The first gap of a non-separable two-dimensional optical lattice, without searching the zone

An atom in the infinite continuum has H = −(∂x² + ∂y²) + V, of period 2π in each coordinate, with

V = −0.6 C₁ − 0.6 C₂ + 0.1 C₃ − 0.05 C₄
C₁ = cos x
C₂ = cos y
C₃ = cos x cos y
C₄ = cos 2y

All quantities are dimensionless, and Eₙ(k) is the nth Bloch level. Bound Δ = min E₂(k) − max E₁(k).

Bounds are rounded outwards (lower ones down, upper ones up). Percentages and bounds on Δ come from the printed numbers.

First compare with separable potentials. For factors in [−1, 1], a product falls short of 1 by at most the sum of their shortfalls, and is at most the mean of their squares. Both bounds are exact at the origin:

−1 + cos x + cos y ≤ C₃ ≤ 1/2 + (1/4) cos 2x + (1/4) cos 2y
V ≥ V₋ = −0.1 − 0.5 cos x − 0.5 cos y − 0.05 cos 2y
V ≤ V₊ = 0.05 − 0.6 cos x + 0.025 cos 2x − 0.6 cos y − 0.025 cos 2y

Their bands are sums of one-dimensional bands, whose edges are periodic or antiperiodic levels. Leaving out the constants:

axis | V₋: band 1 starts above | V₋: band 2 starts above | V₊: band 1 ends below
x | −0.114 | 0.464 | −0.085
y | −0.118 | 0.470 | −0.092

So E₁ ≤ 0.05 − 0.085 − 0.092 = −0.127 and, exciting along x, E₂ ≥ −0.1 + 0.464 − 0.118 = 0.246. That proves Δ ≥ 0.373.

Next put walls at x, y = ±π. Every Bloch state is allowed by free (Neumann) walls, and every state within hard (Dirichlet) walls obeys any Bloch condition. So at all k, E₂ is at least the second free level N₂, and E₁ at most the first hard level D₁. The box's states separate by parity. Term by term V ≥ −(0.6×1 + 0.6×1 + 0.1×1 + 0.05×1) = −1.35, and subdividing the cell proves V ≥ v = −1.16.

The factor cosⁿ(x/2) vanishes on the walls, and has ⟨−∂x²⟩ = n²/(8n − 4) and ⟨cos hx⟩ = n!²/[(n − h)!(n + h)!]. The product with n = 2 and 2 has kinetic energy 1/3 + 1/3, and ⟨C₁⟩ = 2/3, ⟨C₂⟩ = 2/3, ⟨C₃⟩ = 4/9 and ⟨C₄⟩ = 1/6. So D₁ ≤ −0.097.

N₂ is the least of the second all-even free level and the other parities' lowest ones. To see how one is bounded, take the lowest that is odd only in x.

function | kinetic energy t | mean square
f₁ = sin(x/2) | 0.25 | 1/2
f₂ = sin(x/2) cos y | 1.25 | 1/4
f₃ = sin(3x/2) | 2.25 | 1/2
f₄ = sin(3x/2) cos y | 3.25 | 1/4
f₅ = sin(x/2) cos 2y | 4.25 | 1/4
f₆ = sin(3x/2) cos 2y | 6.25 | 1/4
f₇ = sin(x/2) cos 3y | 9.25 | 1/4

C₁f₁ = −(1/2) f₁ + (1/2) f₃
C₂f₁ = f₂
C₃f₁ = −(1/2) f₂ + (1/2) f₄
C₄f₁ = f₅
Vf₁ = 0.3 f₁ − 0.65 f₂ − 0.3 f₃ + 0.05 f₄ − 0.05 f₅
C₁f₂ = −(1/2) f₂ + (1/2) f₄
C₂f₂ = (1/2) f₁ + (1/2) f₅
C₃f₂ = −(1/4) f₁ + (1/4) f₃ − (1/4) f₅ + (1/4) f₆
C₄f₂ = (1/2) f₂ + (1/2) f₇
Vf₂ = −0.325 f₁ + 0.275 f₂ + 0.025 f₃ − 0.3 f₄ − 0.325 f₅ + 0.025 f₆ − 0.025 f₇

Orthogonal to f₁ and f₂, H ≥ t + v ≥ 2.25 − 1.16 = 1.09. So E = 0.26 is a lower bound if the Schur complement of H − E on f₁ and f₂ is nonnegative. Each other function lowers that by at most the product of its couplings over t + v − E, which leaves 1/2 × [[a, b], [b, c]], with
a = 0.29 − 0.09/0.83 − 0.00125/1.83 − 0.00125/2.83 ≥ 0.18
c = 0.6325 − 0.000625/0.83 − 0.045/1.83 − 0.0528125/2.83 − 0.0003125/4.83 − 0.0003125/7.83 ≥ 0.588
|b| = |−0.325 + 0.0075/0.83 + 0.0075/1.83 − 0.008125/2.83| ≤ 0.315
As a > 0 and ac ≥ b², this level is at least 0.26. That is above the 0.246 from V₋.

In large bases of sines and cosines, Ritz's method and a Schur complement, with V ≥ −1.16 on the omitted functions, give:

walls | first function | its energy | lowest level | second level
free | 1 | 0 | [−0.301, −0.300] | [0.907, 0.908]
free | sin(y/2) | 0.55 | [0.330, 0.331] | –
free | sin(x/2) | 0.55 | [0.31843, 0.31844] | –
free | sin(x/2) sin(y/2) | 1.125 | [1.013, 1.014] | –
hard | cos(x/2) cos(y/2) | −0.075 | [−0.14616, −0.14615] | –

So N₂ ≥ 0.31843, from the sin(x/2) level, D₁ ≤ −0.14615, and Δ ≥ 0.46458. Conversely, E₂ ≤ 0.31844 at k = (1/2, 0) and E₁ ≥ −0.14616 at (1/2, 1/2), so Δ ≤ 0.46460. Reflected in the walls, a box's states are Bloch states, and here the walls lose nothing within the precision. Smaller bases, with at least one function for each level, fall short of that upper bound on Δ as follows.

kinetic energy up to | free functions | N₂ ≥ | D₁ ≤ | Δ ≥ | relative shortfall | time
1 | 6 | −0.22 | −0.07 | −0.15 | 132% | 9 ms
2.5 | 13 | 0.3109 | −0.1448 | 0.4557 | 1.9% | 16 ms
5 | 22 | 0.31833 | −0.14543 | 0.46376 | 0.18% | 8 ms
10 | 39 | 0.31843 | −0.14615 | 0.46458 | 0.0043% | 8 ms

Moving one pair of walls to 0 and 2π gives N₂ ≥ −0.224 and D₁ ≤ 0.382 for x; N₂ ≥ −0.226 and D₁ ≤ 0.396 for y. Each of these fails to separate the bands.